Choosing N-representability conditions beyond P, Q and G: 5 electrons in 6 orbitals of the radical cation of methylcyclopropane with its C1–C2 bond stretched to 1.70 Å

C₄H₈⁺, the radical cation of methylcyclopropane (SMILES CC1CC1, with its heavy atoms numbered from the left), with its C1–C2 bond stretched from 1.46 to 1.70 Å. Bond lengths in Å: C2–C3, C2–C4 1.57; C3–C4 1.45. We keep 5 electrons in 6 localized ROHF/cc-pVDZ orbitals of the doublet, and freeze the other 26. Filled in the mean field: 1 = σ(C2–C3–C4), 2 = σ(C1–C2). Half filled: 3 = pz(C2) + p(C3) − p(C4). Empty: 4 = σ*(C1–C2), 5 = σ*(C2–C3), 6 = σ*(C2–C4).

H = Σ h_pq E_pq + ½ Σ (pq|rs)(E_pq E_rs − δ_qr E_ps), where E_pq = a_p†a_q + b_p†b_q, and a and b annihilate up and down electrons. Our bounds are for this finite model, defined by these rounded integrals, with h_pq = h_qp, (pq|rs) = (qp|rs) = (rs|pq) and all others zero. Repulsion integrals under 15 were replaced by their mean field. All energies are in millihartree.
h11 = −2927, h22 = −2657, h33 = −2348, h44 = −1871, h55 = −1881, h66 = −1881, h12 = −119, h14 = 44, h15 = −232, h16 = −232, h24 = 313, h25 = −38, h26 = −38, h35 = −176, h36 = 176, h45 = 30, h46 = 30, h56 = −21
(11|11) = 635, (11|22) = 381, (11|33) = 489, (11|44) = 364, (11|55) = 535, (11|66) = 535, (22|22) = 645, (22|33) = 391, (22|44) = 588, (22|55) = 383, (22|66) = 383, (33|33) = 459, (33|44) = 369, (33|55) = 459, (33|66) = 459, (44|44) = 598, (44|55) = 364, (44|66) = 364, (55|55) = 589, (55|66) = 417, (66|66) = 589
(13|13) = 88, (14|14) = 15, (15|15) = 90, (16|16) = 90, (23|23) = 20, (24|24) = 152, (25|25) = 19, (26|26) = 19, (35|35) = 72, (36|36) = 72, (45|45) = 17, (46|46) = 17, (56|56) = 17
(11|15) = 49, (11|16) = 49, (11|24) = −98, (11|25) = 19, (11|26) = 19, (11|56) = 35, (22|12) = 19, (22|14) = −29, (22|15) = 69, (22|16) = 69, (22|24) = −32, (22|35) = 74, (22|36) = −74, (33|15) = 45, (33|16) = 45, (33|24) = −93, (33|35) = 35, (33|36) = −35, (44|14) = −25, (44|15) = 67, (44|16) = 67, (44|35) = 69, (44|36) = −69, (55|13) = 74, (55|16) = 72, (55|24) = −99, (55|25) = 22, (55|36) = −26, (55|56) = 18, (66|13) = −74, (66|15) = 72, (66|24) = −99, (66|26) = 22, (66|35) = 26, (66|56) = 18
(12|24) = −15, (13|15) = −28, (13|16) = 28, (13|23) = 18, (15|16) = 32, (15|24) = −32, (15|35) = 63, (15|36) = −25, (15|56) = 22, (16|24) = −32, (16|35) = 25, (16|36) = −63, (16|56) = 22, (23|34) = −16, (24|35) = −28, (24|36) = 28, (25|45) = −16, (26|46) = −16, (35|36) = −36

How cheaply can we bound the energy E of the lowest doublet to within 1.5? The variational 2-RDM (two-electron reduced density matrix) lower bound, or bootstrap, is a semidefinite program. Its unknowns are the one- and two-body moments (expectation values), and it minimizes ⟨H⟩ under conditions that the true state meets. The moments that it finds, the minimizer, need not be those of any state. They can be taken real, and averaged over spin rotations. For an open shell, averaging over rotations makes the program smaller but the bound weaker. We start with the sum rules ⟨N⟩ = 5, ⟨E_pq N⟩ = 5⟨E_pq⟩ and ⟨S²⟩ = ¾, and with ⟨O†O⟩ ≥ 0 for every O that removes two electrons (the P condition), adds two (Q) or moves one (G). At each step we try further conditions, going on to larger ones, up to a limit, if none gains much. We shortlist them by their results, and from that list keep the cheapest that meets the target, or else the cheapest that gains at least two thirds as much as the best.

For orbital 1, say, α1 = a1†a1, β1 = b1†b1, α1′ = 1 − α1, n1 = E11, m1 = 2 − n1, S1 is its spin, and s1 projects on single occupation. A configuration lists the number of electrons in each orbital. The upper bound comes from a truncated configuration-interaction (CI) trial state, here CISD (up to two electrons moved from 221000), at −9099.20. Its main configurations, with their weights rounded down, are 221000 97.5%, 201200 1.0%, 021020 0.19%, 021002 0.19%, 120020 0.16%, 120002 0.16%. We build several such states with the help of full CI, which is affordable here, and pick one with a small error. Full CI also guides the search, by showing how much is left to gain. Numbers are computed in floating point unless they are called proved. Proved bounds are rounded outwards. Unproved energies and gains can be off by 1 in their last digit, as we round them so that they add up. Working uses the printed numbers, an expectation value given without working uses the unrounded moments, and a 0 may be a small number rounded.

Step 1. P, Q and G give −9106.56, which leaves a gap of 7.36. We show a few of the moments, rounded, in units of 10⁻⁴. We mostly pick ones that differ a lot from the trial state's, or that a test below depends on.
moment | meaning | trial state | minimizer
m2 | holes in σ(C1–C2) | 253 | 343
m1m2 | holes in σ(C2–C3–C4) times holes in σ(C1–C2) | 14 | 115
m1n5 | holes in σ(C2–C3–C4) times electrons in σ*(C2–C3) | 144 | 233
m1n6 | holes in σ(C2–C3–C4) times electrons in σ*(C2–C4) | 144 | 233
m2n4 | holes in σ(C1–C2) times electrons in σ*(C1–C2) | 461 | 583
E42 | an electron from σ(C1–C2) to σ*(C1–C2) | 71 | 68
E32E43 | electrons from σ(C1–C2) to orbital 3 and from orbital 3 to σ*(C1–C2) | 479 | 1161
Against the trial state, the minimizer changes the terms of H that move no electrons by +10.0. Among the others, it saves most on moving an electron from σ(C1–C2) to σ*(C1–C2) (−2.3), then two electrons from σ(C2–C3–C4) and orbital 3 to σ*(C2–C3) (−2.2), then two electrons from σ(C2–C3–C4) and orbital 3 to σ*(C2–C4) (−2.2).

To find the numbered tests, we scan thousands of simple inequalities at the minimizer, and pick a few that it breaks, favouring short ones with a large estimated gain. For contrast, we sometimes add one that it meets.

(1) X = β3 + α5 + α6 − α1′ takes integer values, so X(X − 1) ≥ 0.
⟨½X(X − 1)⟩ = ⟨α1′ − α1′β3 − α1′α5 − α1′α6 + β3α5 + β3α6 + α5α6⟩ = 102 − 49 − 60 − 60 + 20 + 20 + 17 = −10, which is impossible. The trial state gives 1.5.

Erdahl's T1 condition is ⟨O†O + OO†⟩ ≥ 0 for any sum O of products of three annihilators. The three-body terms cancel.
(2) This tests the amplitude for moving an electron from σ(C1–C2) to σ*(C1–C2) with the T1 operators u = a2b3a4, v = a2b2a3 and w = a3a4b4, writing (u,v) for ⟨u†v + vu†⟩.
(u,u) = ⟨α2β3α4 + α2′β3′α4′⟩ = ⟨α2′ − α2′β3 − α2′α4 + β3α4⟩ = 171 − 80 − 148 + 80 = 23
(v,v) = ⟨α2β2α3 + α2′β2′α3′⟩ = ⟨α3 + α2′β2′ − α2′α3 − β2′α3⟩ = 4983 + 148 − 82 − 80 = 4969
(w,w) = ⟨α3α4β4 + α3′α4′β4′⟩ = ⟨1 − α3 − α4 − β4 + α3α4 + α3β4 + α4β4⟩ = 10000 − 4983 − 149 − 149 + 63 + 80 + 135 = 4997
(u,v) = ⟨a4†b3†b2a3⟩ = 398
(u,w) = ⟨−a3†b4†b3a2⟩ = −398
(v,w) = ⟨a4†b4†b2a2⟩ = −1072
For O = 16u − v + w, (O,O) = 256(23) + 4969 + 4997 − 32(398) + 32(−398) − 2(−1072) = −7474, which is impossible. The trial state gives 3942.

T2 is like T1, but for products of a creator followed by two annihilators. Braces limit O to some orbitals. Three sets in braces give the orbitals for each of O's three factors. Doublet or quartet limits O to that spin. We can ask that a few orbitals have a positive reduced density matrix, with only the electron numbers and spins that the other orbitals can complete. Its higher moments are new unknowns, shared with any other condition on those orbitals.
A condition's cost is its number of Lagrange multipliers: one for an equation or inequality, and r(r + 1)/2 for each spin block with r rows, which makes 2034 for P, Q and G. Its least eigenvalue is that of its matrix at the current minimizer, in the moments' units, with a row for each distinct product of operators. Its gain is the rise in the bound when we add it and solve again. A density matrix has a row for each allowed state. Higher moments are chosen to make the least eigenvalue as large as possible, even where kept conditions share them.
To search for good orbitals for a type of condition, we estimate the gains of many choices, solve with up to three of the most promising, and list the best. Other candidates may just take the orbitals of a numbered test. In all we solve with 16 conditions, and list 7.
condition | cost | least eigenvalue | gain
(1) alone | 1 | – | 0.11
T2 on {3,6} | 39 | −5.4 | 0.01
T2 on {2,4}†{3}{2,4} | 46 | −72 | 0.84
(2) for every choice of orbitals | 60 | – | 0.17
T1 on {1}{5,6}{1,3,5,6} | 61 | −29 | 0.79
density matrix of {2,3,4} | 104 | −5.7 | 1.47
quartet T2 on {1,3,5,6}†{1,6}{3,5,6} | 210 | −18 | 1.17
We keep the density matrix of {2,3,4}, and the gap falls to 5.89.

Step 2. The unit is now 10⁻⁵.
moment | meaning | trial state | minimizer
m1m2 | holes in σ(C2–C3–C4) times holes in σ(C1–C2) | 145 | 1215
m2n4 | holes in σ(C1–C2) times electrons in σ*(C1–C2) | 4611 | 5173
m2n5 | holes in σ(C1–C2) times electrons in σ*(C2–C3) | 147 | 1054
m2n6 | holes in σ(C1–C2) times electrons in σ*(C2–C4) | 147 | 1054
E51E53 | electrons from σ(C2–C3–C4) to σ*(C2–C3) and from orbital 3 to σ*(C2–C3) | −4019 | −5749

(3) Let T = S1 + S5 + S6, the spin of σ(C2–C3–C4), σ*(C2–C3) and σ*(C2–C4), and X = s1 − s5 − s6. If just 1 is singly occupied, X = 1 and a spin is left over, so T² ≥ ¾. Otherwise X ≤ 0. So T² ≥ ¾X.
⟨T² − ¾X⟩ = ⟨(3/2) s5 + (3/2) s6 + 2 S1·S5 + 2 S1·S6 + 2 S5·S6⟩ = (3/2)(99) + (3/2)(99) + 2(−66) + 2(−66) + 2(7) = 47, so it holds. The trial state gives 464.

(4) This tests the amplitude for moving an electron from σ(C2–C3–C4) to σ(C1–C2) with the T1 operators u = a2a4b6, v = a1a4b6 and w = a2a5b6.
(u,u) = ⟨α2α4β6 + α2′α4′β6′⟩ = ⟨α2′ − α2′α4 − α2′β6 + α4β6⟩ = 1546 − 1359 − 272 + 103 = 18
(v,v) = ⟨α1α4β6 + α1′α4′β6′⟩ = ⟨α1′ − α1′α4 − α1′β6 + α4β6⟩ = 1002 − 114 − 550 + 103 = 441
(w,w) = ⟨α2α5β6 + α2′α5′β6′⟩ = ⟨α2′ − α2′α5 − α2′β6 + α5β6⟩ = 1546 − 255 − 272 + 184 = 1203
(u,v) = ⟨−a2†a1 + a2†a1α4 + a2†a1β6⟩ = −281 + 71 + (−13) = −223
(u,w) = ⟨−a5†a4α2′ + a5†a4β6⟩ = −2 + 18 = 16
(v,w) = ⟨a2†a5†a4a1⟩ = 327
For O = 6u + 3v − w, (O,O) = 36(18) + 9(441) + 1203 + 36(−223) − 12(16) − 6(327) = −4362, which is impossible. The trial state gives 4650.

We solve with 18 conditions, and list 9.
condition | cost | least eigenvalue | gain
(4) with any coefficients | 6 | −96 | 0.06
T2 on {3,6} | 39 | −37 | 0.00
(3) for every choice of orbitals | 60 | – | 0.00
T1 on {1}{5,6}{1,3,5,6} | 61 | −290 | 0.65
density matrix of {1,2,4} | 104 | −15 | 0.61
quartet T2 on {1,3,5,6}†{1,6}{3,5,6} | 210 | −165 | 1.08
quartet T2 on {1,6}†{1,2,4,5}{2,4,5,6} | 210 | −191 | 0.61
T2 on {1,5,6}†{6}{1,3,5} | 216 | −191 | 0.53
density matrices of all pairs | 225 | −20 | 0.04
We keep quartet T2 on {1,3,5,6}†{1,6}{3,5,6}, and the gap falls to 4.81.

Step 3. The unit is now 10⁻⁴.
moment | meaning | trial state | minimizer
m2 | holes in σ(C1–C2) | 253 | 319
m1m2 | holes in σ(C2–C3–C4) times holes in σ(C1–C2) | 14 | 107
m1n5 | holes in σ(C2–C3–C4) times electrons in σ*(C2–C3) | 144 | 206
S3·S5 | spin correlation of orbital 3 and σ*(C2–C3) | 0 | 12
E42² | a pair from σ(C1–C2) to σ*(C1–C2) | −2028 | −2122

(5) This tests the amplitude for moving an electron from σ(C2–C3–C4) to orbital 3 with the T1 operators u = a1b1a5, v = a1b3a5, w = b1a3a5 and x = a3b3a5.
(u,u) = ⟨α1β1α5 + α1′β1′α5′⟩ = ⟨α5 + α1′β1′ − α1′α5 − β1′α5⟩ = 37
(v,v) = ⟨α1β3α5 + α1′β3′α5′⟩ = ⟨α1′ − α1′β3 − α1′α5 + β3α5⟩ = 14
(w,w) = ⟨β1α3α5 + β1′α3′α5′⟩ = ⟨β1′ − β1′α3 − β1′α5 + α3α5⟩ = 27
(x,x) = ⟨α3β3α5 + α3′β3′α5′⟩ = ⟨1 − α3 − β3 − α5 + α3β3 + α3α5 + β3α5⟩ = 40
(u,v) = ⟨−b3†b1α1′ + b3†b1α5⟩ = −14
(u,w) = ⟨a3†a1β1′ − a3†a1α5⟩ = 17
(u,x) = ⟨a3†b3†b1a1⟩ = −9
(v,w) = ⟨−a1†b3†b1a3⟩ = 9
(v,x) = ⟨−a3†a1 + a3†a1β3 + a3†a1α5⟩ = −18
(w,x) = ⟨b3†b1 − b3†b1α3 − b3†b1α5⟩ = 16
For O = u + v − w + x, (O,O) = 37 + 14 + 27 + 40 + 2(−14) − 2(17) + 2(−9) − 2(9) + 2(−18) − 2(16) = −48, which is impossible. The trial state gives 32.

(6) The spin of orbital 3 can couple to σ*(C2–C3) only while that holds one electron, and S3·S5 is −¾ in a singlet and ¼ in a triplet. So S3·S5 ≤ ¼ s5.
⟨¼ s5 − S3·S5⟩ = ¼(18) − 12 = −7.5, which is impossible. The trial state gives 6.9. Mixing in 7.5/14.4 ≈ 52% of the trial state would repair it, so alone it can close at most that much of the gap.

We solve with 26 conditions, and list 11.
condition | cost | least eigenvalue | gain
(6) alone | 1 | – | 0.03
density matrix of {3,5} | 15 | −4.0 | 0.04
T1 on {1,3,5} | 37 | −17 | 0.12
T2 on {1,2} | 39 | −5.3 | 0.02
T1 on {1}{5,6}{1,3,5,6} | 61 | −24 | 0.24
T1 on {1,3}{1,3,6}{3,5,6} | 146 | −26 | 0.47
T2 on {1,2}†{1,2}{4,6} | 172 | −23 | 0.36
quartet T2 on {1,2}†{1,4,5,6}{2,4,5,6} | 210 | −26 | 0.42
T1 on {1,3,5,6} | 220 | −27 | 0.73
quartet T2 on {1,2,6}†{1,4,5,6}{2,4,5,6} | 465 | −27 | 0.54
T1 on {1,6}{3,5,6}{1,2,3,5} | 480 | −28 | 0.98
We keep T1 on {1,3,5,6}, and the gap falls to 4.08.

Step 4.
moment | meaning | trial state | minimizer
m2 | holes in σ(C1–C2) | 253 | 320
m1m2 | holes in σ(C2–C3–C4) times holes in σ(C1–C2) | 14 | 87
m1n5 | holes in σ(C2–C3–C4) times electrons in σ*(C2–C3) | 144 | 185
E21 | an electron from σ(C2–C3–C4) to σ(C1–C2) | 28 | 92
E42² | a pair from σ(C1–C2) to σ*(C1–C2) | −2028 | −2133
Against the trial state, the minimizer changes the terms of H that move no electrons by +7.6. Among the others, it saves most on moving a pair from σ(C1–C2) to σ*(C1–C2) (−1.6), then an electron from σ(C2–C3–C4) to σ(C1–C2) (−1.6), then two electrons from σ(C2–C3–C4) and orbital 3 to σ*(C2–C3) (−1.0).

(7) This tests the amplitude for moving an electron from σ(C2–C3–C4) to σ(C1–C2) with the T1 operators u = a1a5a6 and v = a2a5a6.
(u,u) = ⟨α1α5α6 + α1′α5′α6′⟩ = ⟨α1′ − α1′α5 − α1′α6 + α5α6⟩ = 99 − 49 − 49 + 5 = 6
(v,v) = ⟨α2α5α6 + α2′α5′α6′⟩ = ⟨α2′ − α2′α5 − α2′α6 + α5α6⟩ = 160 − 19 − 19 + 5 = 127
(u,v) = ⟨−a2†a1 + a2†a1α5 + a2†a1α6⟩ = −46 + 1 + 2 = −43
For O = 3u + v, (O,O) = 9(6) + 127 + 6(−43) = −77, which is impossible. The trial state gives 112. So alone it can close at most 77/189 ≈ 41% of the gap.

T2′ extends T2 by letting each of its two squares add its own single annihilators, on any of the same orbitals, to O.
We solve with 28 conditions, and list 12. From a long list like this one we also drop some at random, but never the best of all.
condition | cost | least eigenvalue | gain
(7) alone | 1 | – | 0.06
T2 on {1,2}†{4}{1,2} | 46 | −13 | 0.15
density matrix of {1,2,4} | 104 | −0.97 | 0.60
density matrices of {1,2,3}, {1,2,4}, {1,2,5} and {1,2,6} | 416 | −2.8 | 0.71
T2 on {1,2,4} | 423 | −14 | 0.18
T1 on {1,2}{4,5,6}{1,4,5,6} | 423 | −20 | 0.29
T1 on {1,6}{3,5,6}{1,2,3,5} | 480 | −19 | 0.40
density matrix of {1,2,4,6} | 846 | −0.57 | 1.02
T1 on {1,2,3,5,6} | 875 | −21 | 0.84
T1 on {1,2,3}{1,5,6}{3,4,5,6} | 1396 | −24 | 0.92
T2′ on {1,2,3,4}†{1,2,3}{1,2,3,4} | 2646 | −50 | 0.54
all of T1 | 2695 | −31 | 1.68
We keep all of T1, and the gap falls to 2.40.

Step 5.
moment | meaning | trial state | minimizer
m2 | holes in σ(C1–C2) | 253 | 296
m1m2 | holes in σ(C2–C3–C4) times holes in σ(C1–C2) | 14 | 74
S1·S4 | spin correlation of σ(C2–C3–C4) and σ*(C1–C2) | 0 | 4
S3·S6 | spin correlation of orbital 3 and σ*(C2–C4) | 0 | 4
E42² | a pair from σ(C1–C2) to σ*(C1–C2) | −2028 | −2100

(8) Let T = S1 + S5 + S6, the spin of σ(C2–C3–C4), σ*(C2–C3) and σ*(C2–C4), and R = S − T. They must couple to spin ½, so T·S = ½(S² + T² − R²) is 0 if T² = 0, and otherwise has these ranges: T² = ¾, −¼ to ¾; T² = 2, −½ to 1; T² = 15/4, −¾ to 5/4. So T² − T·S ≥ 0.
⟨T·R⟩ = ⟨S1·S2 + S1·S3 + S1·S4 + S2·S5 + S3·S5 + S4·S5 + S2·S6 + S3·S6 + S4·S6⟩ = −2 + (−5) + 4 + 2 + 2 + 2 + 2 + 4 + 2 = 11
With T·S = T² + T·R, ⟨T² − T·S⟩ = ⟨−T·R⟩ = −11, which is impossible. The trial state gives 1.5.

We solve with 13 conditions, and list 10.
condition | cost | least eigenvalue | gain
(8) for every choice of orbitals | 10 | – | 0.09
density matrices of all pairs | 225 | 0.58 | 0.00
density matrix of {1,2,4,6} | 846 | −0.20 | 0.35
quartet T2 on {1,3,5,6}†{1,3,4,5,6}{2,3,4,5,6} | 1830 | −4.5 | 0.35
T2 on {5,6}†{1,2,3,5,6}{1,3,4,5,6} | 2811 | −6.7 | 0.08
quartet T2 | 4095 | −5.9 | 0.45
T2 on {1,3,4,5,6}†{3,5,6}{1,2,3,5,6} | 6600 | −8.6 | 0.55
T2′ on {1,2,3,5,6} | 10455 | −9.8 | 0.58
T2′ on {1,2,3,5,6}†{1,2,3,5,6}{1,2,3,4,5,6} | 20428 | −18 | 1.11
all of T2 | 27531 | −12 | 1.13
We keep T2′ on {1,2,3,5,6}†{1,2,3,5,6}{1,2,3,4,5,6}, and the gap falls to 1.29.

These five additions cost 23657, and meet the target. Leaving out each addition in turn would lose 0.10, 0.00, 0.00, 0.08 and 1.11. So all of T1, the costliest that the target can spare, could now be dropped, which would save 2695 and leave a gap of 1.37. For comparison, P, Q and G would leave 3.03 with all of T1 at a cost of 2695, or 0.77 with all of T2′ at a cost of 30201.

For the member of the multiplet with Sz = S, which S₊ annihilates, instead of the average over rotations, P, Q and G alone would cost 5772 and leave an energy gap of 2.98.

For the conditions that we kept, the Lagrange multipliers write H as a constant plus terms with nonnegative expectation values (a sum-of-squares certificate, too long to print). Rounding them and the trial state, checking in exact arithmetic and rounding the result outwards proves −9100.49 ≤ E ≤ −9099.19.
Evaluating the certificate in the trial state shows where the remaining gap is, rounded so as to add up: 0.20 in P, 0.03 in Q, 0.50 in G, 0.01 in the density matrix of {2,3,4}, 0.09 in all of T1 and 0.46 in T2′ on {1,2,3,5,6}†{1,2,3,5,6}{1,2,3,4,5,6}. The other conditions have under 0.01 each. Full CI gives −9099.79, so 0.59 of the gap is the trial state's own error.